Choosing N-representability conditions beyond P, Q and G: 9 electrons in 7 orbitals of NF⁺ at 1.04 Å

NF⁺, with its nuclei 1.04 Å apart along z. We keep 9 electrons in 7 localized ROHF/cc-pVDZ orbitals of the doublet, and freeze the other 6. Filled in the mean field: 1 = sp(N), 2 = πy(N–F), 3 = πx(N–F), 4 = σ(N–F). Half filled: 5 = πx*(N–F). Empty: 6 = σ*(N–F), 7 = πy*(N–F).

H = Σ h_pq E_pq + ½ Σ (pq|rs)(E_pq E_rs − δ_qr E_ps), where E_pq = a_p†a_q + b_p†b_q, and a and b annihilate up and down electrons. Our bounds are for this finite model, defined by these rounded integrals, with h_pq = h_qp, (pq|rs) = (qp|rs) = (rs|pq) and all others zero. Repulsion integrals under 12 were replaced by their mean field. All energies are in millihartree.
h11 = −5339, h22 = −6451, h33 = −6499, h44 = −8128, h55 = −5439, h66 = −5539, h77 = −5471, h14 = −101, h16 = −327, h27 = 273, h35 = 186, h46 = 369
(11|11) = 794, (11|22) = 428, (11|33) = 417, (11|44) = 523, (11|55) = 666, (11|66) = 591, (11|77) = 651, (22|22) = 803, (22|33) = 749, (22|44) = 811, (22|55) = 529, (22|66) = 688, (22|77) = 578, (33|33) = 843, (33|44) = 821, (33|55) = 554, (33|66) = 693, (33|77) = 542, (44|44) = 1115, (44|55) = 648, (44|66) = 884, (44|77) = 657, (55|55) = 703, (55|66) = 652, (55|77) = 631, (66|66) = 798, (66|77) = 654, (77|77) = 685
(12|12) = 17, (13|13) = 14, (15|15) = 112, (16|16) = 57, (17|17) = 107, (23|23) = 37, (24|24) = 99, (25|25) = 12, (26|26) = 38, (27|27) = 140, (34|34) = 98, (35|35) = 118, (36|36) = 38, (37|37) = 13, (45|45) = 24, (46|46) = 197, (47|47) = 25, (56|56) = 44, (57|57) = 31, (67|67) = 45
(11|16) = −74, (11|27) = 122, (11|35) = 115, (11|46) = 104, (22|14) = −16, (22|16) = 69, (22|27) = −143, (22|35) = −106, (22|46) = −136, (33|14) = −19, (33|16) = 72, (33|27) = −135, (33|35) = −140, (33|46) = −151, (44|14) = −20, (44|16) = 90, (44|27) = −68, (44|35) = −51, (44|46) = −114, (55|27) = 59, (55|35) = 75, (55|46) = 65, (66|14) = −12, (66|16) = 41, (66|27) = −17, (66|46) = −36, (77|27) = 59, (77|35) = 45, (77|46) = 48
(12|17) = 41, (12|26) = 12, (12|47) = 13, (12|67) = 13, (13|15) = 37, (13|45) = 12, (13|56) = 12, (14|27) = 20, (14|35) = 18, (14|46) = 31, (15|34) = 34, (15|36) = 13, (15|45) = 24, (15|56) = 33, (16|27) = −25, (16|35) = −22, (16|46) = −29, (17|24) = 35, (17|26) = 15, (17|47) = 21, (17|67) = 31, (23|37) = −13, (23|57) = 16, (24|26) = −26, (24|67) = 51, (25|37) = 12, (26|47) = 28, (27|35) = 104, (27|46) = 127, (34|36) = −30, (34|56) = 47, (35|46) = 115, (36|45) = 24, (45|56) = 20, (47|67) = 14

How cheaply can we bound the energy E of the lowest doublet to within 2? The variational 2-RDM (two-electron reduced density matrix) lower bound, or bootstrap, is a semidefinite program. Its unknowns are the one- and two-body moments (expectation values), and it minimizes ⟨H⟩ under conditions that the true state meets. The moments that it finds, the minimizer, need not be those of any state. They can be taken real, and averaged over spin rotations and the changes of orbitals' signs that leave H unchanged. For an open shell, averaging over rotations makes the program smaller but the bound weaker. We start with the sum rules ⟨N⟩ = 9, ⟨E_pq N⟩ = 9⟨E_pq⟩ and ⟨S²⟩ = ¾, and with ⟨O†O⟩ ≥ 0 for every O that removes two electrons (the P condition), adds two (Q) or moves one (G). At each step we try further conditions, going on to larger ones, up to a limit, if none gains much. We shortlist them by their results, and from that list keep the cheapest that meets the target, or else the cheapest that gains at least three quarters as much as the best.

For orbital 1, say, α1 = a1†a1, β1 = b1†b1, α1′ = 1 − α1, n1 = E11, m1 = 2 − n1, q1 = n1 − 1, S1 is its spin, and z1 and s1 project on zero and single occupation. A configuration lists the number of electrons in each orbital. The upper bound comes from a truncated configuration-interaction (CI) trial state, here multireference CISD (up to two electrons moved from 2222100, 0222102 or 2022102), at −35798.05. Its main configurations, with their weights rounded down, are 2222100 95.7%, 0222102 0.97%, 2022102 0.81%, 2112201 0.62%, 2121111 0.46%, 2122101 0.32%. We build several such states with the help of full CI, which is affordable here, and pick one with a small error. Full CI also guides the search, by showing how much is left to gain. Numbers are computed in floating point unless they are called proved. Proved bounds are rounded outwards. Unproved energies and gains can be off by 1 in their last digit, as we round them so that they add up. Working uses the printed numbers, an expectation value given without working uses the unrounded moments, and a 0 may be a small number rounded.

Step 1. P, Q and G give −35812.53, which leaves a gap of 14.48. We show a few of the moments, rounded, in units of 10⁻⁴. We mostly pick ones that differ a lot from the trial state's, or that a test below depends on.
moment | meaning | trial state | minimizer
q5 | excess electrons in πx*(N–F) | 107 | −1827
s5 | πx*(N–F) singly occupied | 9892 | 7948
z1 | sp(N) empty | 105 | 133
n6n7 | electrons in σ*(N–F) times electrons in πy*(N–F) | 71 | 243
S1·S7 | spin correlation of sp(N) and πy*(N–F) | −5 | −24
E53 | an electron from πx(N–F) to πx*(N–F) | 319 | 551
E61 | an electron from sp(N) to σ*(N–F) | 207 | 216
Against the trial state, the minimizer changes the terms of H that move no electrons by +25.5. Among the others, it saves most on moving an electron from πx(N–F) to πx*(N–F) (−7.8), then an electron from sp(N) to σ*(N–F) (−6.6), then a pair from πx(N–F) to πx*(N–F) (−6.0).

Erdahl's T1 condition is ⟨O†O + OO†⟩ ≥ 0 for any sum O of products of three annihilators. The three-body terms cancel. T2 is like T1, but for products of a creator followed by two annihilators. The negative eigenvalues of the whole T1 matrix, over spin orbitals, add up to −1335 in those units, with most weight on products of the orbitals 257 (13%), 157 (12%), 277 (9%) and 357 (9%). Those of T2 add up to −4713, led by 7†46 (4%), 1†16 (4%), 1†15 (3%) and 2†27 (3%).

To find the numbered tests, we scan thousands of simple inequalities at the minimizer, and pick a few that it breaks, favouring short ones with a large estimated gain. For contrast, we sometimes add one that it meets.

(1) While sp(N) holds one electron, the other orbitals have spin 0 or 1, to make ½ in all. Then S1·S = ½(S² + S1² − (S − S1)²) is ¾ or −¼. So S1·S ≥ −¼ s1.
⟨S1·S⟩ = ⟨¾ s1 + S1·S2 + S1·S3 + S1·S4 + S1·S5 + S1·S6 + S1·S7⟩ = ¾(16) + 0 + (−5) + (−8) + (−16) + (−6) + (−24) = −47
⟨¼ s1 + S1·S⟩ = ¼(16) + (−47) = −43, which is impossible. The trial state gives 9.4.

(2) X = α1′ + α4′ + β7 − β1′ − α6 takes integer values, so X(X − 1) ≥ 0.
⟨½X(X − 1)⟩ = ⟨β1′ + α6 − α1′β1′ + α1′α4′ − β1′α4′ − α1′α6 + β1′α6 + α1′β7 − β1′β7 − α4′α6 + α4′β7 − α6β7⟩ = 141 + 106 − 133 + 6 − 11 − 41 + 37 + 115 − 132 − 69 + 23 − 74 = −32, which is impossible. The trial state gives 26. Mixing in 32/58 ≈ 55% of the trial state would repair it, so alone it can close at most that much of the gap.

T2′ extends T2 by letting each of its two squares add its own single annihilators, on any of the same orbitals, to O. Braces limit O to some orbitals. Three sets in braces give the orbitals for each of O's three factors. Doublet or quartet limits O to that spin. We can ask that a few orbitals have a positive reduced density matrix, with only the electron numbers and spins that the other orbitals can complete. Its higher moments are new unknowns, shared with any other condition on those orbitals.
A condition's cost is its number of Lagrange multipliers: one for an equation or inequality, and r(r + 1)/2 for each spin block with r rows, which makes 3724 for P, Q and G. Its least eigenvalue is that of its matrix at the current minimizer, in the moments' units, with a row for each distinct product of operators. Its gain is the rise in the bound when we add it and solve again. A density matrix has a row for each allowed state. Higher moments are chosen to make the least eigenvalue as large as possible, even where kept conditions share them.
To search for good orbitals for a type of condition, we estimate the gains of many choices, solve with up to three of the most promising, and list the best. Other candidates may just take the orbitals of a numbered test. In all we solve with 26 conditions, and list 11.
condition | cost | least eigenvalue | gain
(2) alone | 1 | – | 0.19
(1) for every choice of orbitals | 7 | – | 0.40
quartet T2 on {1,4,6} | 45 | −19 | 0.75
density matrix of {1,4,6} | 104 | −2.3 | 1.24
T1 on {2,3,5,7} | 220 | −87 | 0.34
T2 on {1,2,6,7}†{1,4}{1,6} | 484 | −29 | 1.17
doublet T2 on {1,2,7}†{1,4}{4,6,7} | 561 | −27 | 0.87
T2′ on {1,4,6} | 606 | −31 | 0.99
T1 on {1,2,3,5,7} | 875 | −91 | 0.66
T2′ on {1,4,6}†{3,5}{1,4,6} | 1252 | −46 | 1.87
quartet T2 on {1,4,5,6,7} | 1275 | −26 | 2.05
We keep T2′ on {1,4,6}†{3,5}{1,4,6}, and the gap falls to 12.61.

Step 2.
moment | meaning | trial state | minimizer
q5 | excess electrons in πx*(N–F) | 107 | −2044
s5 | πx*(N–F) singly occupied | 9892 | 7730
z1 | sp(N) empty | 105 | 127
S1·S7 | spin correlation of sp(N) and πy*(N–F) | −5 | −34
E53 | an electron from πx(N–F) to πx*(N–F) | 319 | 586

The negative eigenvalues of T1 add up to −1208, led by 257 (15%), 157 (12%), 277 (10%) and 357 (8%). Those of T2 add up to −3878, led by 7†46 (4%), 2†27 (4%), 1†17 (3%) and 6†57 (3%).

(3) The spin of sp(N) can't pair fully with πy(N–F), πx*(N–F) and πy*(N–F) at once. They have spin j ≤ 3/2, and its product with a spin ½ is at least −(j + 1)/2. So S1·(S2 + S5 + S7) ≥ −(5/4) s1.
⟨(5/4) s1 + S1·S2 + S1·S5 + S1·S7⟩ = (5/4)(37) + (−24) + (−18) + (−34) = −29.75, which is impossible. The trial state gives 31. So alone it can close at most 29.75/60.75 ≈ 49% of the gap.

We solve with 16 conditions, and list 7.
condition | cost | least eigenvalue | gain
(3) alone | 1 | – | 0.06
doublet T2 on {2,7}†{1,4}{1,4,6} | 136 | −16 | 0.40
T2 on {2,6,7}†{1,6}{2,4} | 378 | −31 | 0.58
density matrix of {2,3,5,7} | 847 | −2.4 | 2.27
density matrix of {1,2,5,7} | 847 | −2.2 | 0.68
T1 on {2,7}{1,3,5,6,7}{1,3,5,6,7} | 1171 | −86 | 0.63
quartet T2 on {1,2,4,6,7} | 1275 | −33 | 1.58
We keep the density matrix of {2,3,5,7}, and the gap falls to 10.34.

Step 3.
moment | meaning | trial state | minimizer
q5 | excess electrons in πx*(N–F) | 107 | −1209
s5 | πx*(N–F) singly occupied | 9892 | 8546
m4n6 | holes in σ(N–F) times electrons in σ*(N–F) | 142 | 222
n6n7 | electrons in σ*(N–F) times electrons in πy*(N–F) | 71 | 206
E64² | a pair from σ(N–F) to σ*(N–F) | −825 | −1102

The negative eigenvalues of T1 add up to −349, led by 277 (24%), 177 (13%), 377 (10%) and 466 (9%). Those of T2 add up to −2227, led by 7†46 (7%), 1†16 (4%), 1†17 (4%) and 6†67 (4%).

(4) X = α2′ + α4′ + β7 − β2′ − α6 takes integer values, so X(X − 1) ≥ 0.
⟨½X(X − 1)⟩ = ⟨β2′ + α6 − α2′β2′ + α2′α4′ − β2′α4′ − α2′α6 + β2′α6 + α2′β7 − β2′β7 − α4′α6 + α4′β7 − α6β7⟩ = 178 + 99 − 102 + 3 − 25 − 36 + 33 + 111 − 176 − 66 + 20 − 64 = −25, which is impossible. The trial state gives 21.4. So alone it can close at most 25/46.4 ≈ 54% of the gap.

We solve with 19 conditions, and list 9.
condition | cost | least eigenvalue | gain
(4) alone | 1 | – | 0.15
density matrix of {1,4,6} | 104 | −1.7 | 1.16
T1 on {6}{1,2,4,7}{1,2,4,7} | 157 | −13 | 0.28
T1 on {1,4,6,7} | 220 | −13 | 0.27
quartet T2 on {1,4,6,7} | 300 | −23 | 0.50
doublet T2 on {1,2,4,7}†{1,4}{4,6} | 406 | −18 | 0.57
density matrices of {1,2,4,6} and {1,4,6,7} | 1694 | −0.88 | 2.71
T1 on {1,2,3,4,6,7} | 2695 | −37 | 0.79
T2 on {1,2,4,6,7}†{1,6}{1,2,4,7} | 3480 | −31 | 1.72
We keep the density matrices of {1,2,4,6} and {1,4,6,7}, and the gap falls to 7.63.

Step 4. The unit is now 10⁻⁵.
moment | meaning | trial state | minimizer
q5 | excess electrons in πx*(N–F) | 1069 | −6994
s5 | πx*(N–F) singly occupied | 98920 | 90304
m2n7 | holes in πy(N–F) times electrons in πy*(N–F) | 5097 | 5637
m4n6 | holes in σ(N–F) times electrons in σ*(N–F) | 1424 | 1911
E72E53 | electrons from πy(N–F) to πy*(N–F) and from πx(N–F) to πx*(N–F) | −10753 | −12555
Against the trial state, the minimizer changes the terms of H that move no electrons by +13.7. Among the others, it saves most on moving two electrons from πy(N–F) and πx(N–F) to πx*(N–F) and πy*(N–F) (−3.7), then a pair from σ(N–F) to σ*(N–F) (−3.1), then two electrons from πx(N–F) and σ(N–F) to πx*(N–F) and σ*(N–F) (−2.8).

The negative eigenvalues of T1 add up to −1233, led by 277 (23%), 466 (14%), 467 (9%) and 346 (7%). Those of T2 add up to −12279, led by 5†46 (7%), 1†17 (4%), 2†27 (4%) and 1†37 (3%).

(5) The spin of πx*(N–F) can couple to σ(N–F) only while that holds one electron, and S4·S5 is −¾ in a singlet and ¼ in a triplet. So S4·S5 ≤ ¼ s4.
⟨¼ s4 − S4·S5⟩ = ¼(742) − 99 = 86.5, so it holds. The trial state gives 166.

(6) X = α6 + α7 − α2′ − α4′ takes integer values, so X(X − 1) ≥ 0.
⟨½X(X − 1)⟩ = ⟨α2′ + α4′ + α2′α4′ − α2′α6 − α2′α7 − α4′α6 − α4′α7 + α6α7⟩ = 1779 + 623 + 54 − 303 − 1760 − 606 − 189 + 353 = −49, which is impossible. The trial state gives 13.3. So alone it can close at most 49/62.3 ≈ 79% of the gap.

We solve with 17 conditions, and list 12.
condition | cost | least eigenvalue | gain
(6) alone | 1 | – | 0.04
density matrices of {1,2,3}, {1,2,5}, {1,2,7} and {4,5,6} | 416 | −6.9 | 0.10
density matrix of {3,4,5,6} | 847 | −5.5 | 0.84
quartet T2 on {1,3,4,5,6} | 1275 | −151 | 0.48
T1 on {1,5,6,7}{1,5,6,7}{2,3,4,5,6,7} | 2599 | −193 | 0.10
T1 on {1,2,3,4,6,7} | 2695 | −115 | 0.22
T2 on {1,2,4,6,7}†{1,6}{1,2,4,7} | 3480 | −122 | 0.37
all of T1 | 6958 | −237 | 0.62
quartet T2 on {1,2,4,5,6,7}†{1,3,4,5,6,7}{2,3,4,5,6,7} | 8001 | −146 | 0.93
T2′ on {1,2,4,6,7} | 10455 | −195 | 0.78
quartet T2 | 10878 | −156 | 1.31
T2 on {1,2,3,4,5,6,7}†{1,2,3,4,6}{1,4,5,6,7} | 50239 | −327 | 2.87
We keep T2 on {1,2,3,4,5,6,7}†{1,2,3,4,6}{1,4,5,6,7}, and the gap falls to 4.76.

We stop here, as the conditions have grown too costly.

These four additions cost 54032, and fall short of the target. Leaving out each addition in turn would lose 0.00, 1.19, 0.10 and 2.87. For comparison, P, Q and G would leave 12.34 with all of T1 at a cost of 6958, or 1.78 with all of T2′ at a cost of 74781.

For the member of the multiplet with Sz = S, which S₊ annihilates, instead of the average over rotations, P, Q and G alone would cost 10675 and leave an energy gap of 7.84.

For the conditions that we kept, the Lagrange multipliers write H as a constant plus terms with nonnegative expectation values (a sum-of-squares certificate, too long to print). Rounding them and the trial state, checking in exact arithmetic and rounding the result outwards proves −35802.81 ≤ E ≤ −35798.05.
Evaluating the certificate in the trial state shows where the remaining gap is, rounded so as to add up: 0.13 in P, 0.39 in Q, 0.90 in G, 0.81 in the density matrix of {2,3,5,7}, 0.16 in the density matrices of {1,2,4,6} and {1,4,6,7} and 2.37 in T2 on {1,2,3,4,5,6,7}†{1,2,3,4,6}{1,4,5,6,7}. The other condition has under 0.01. Full CI gives −35799.14, so 1.09 of the gap is the trial state's own error.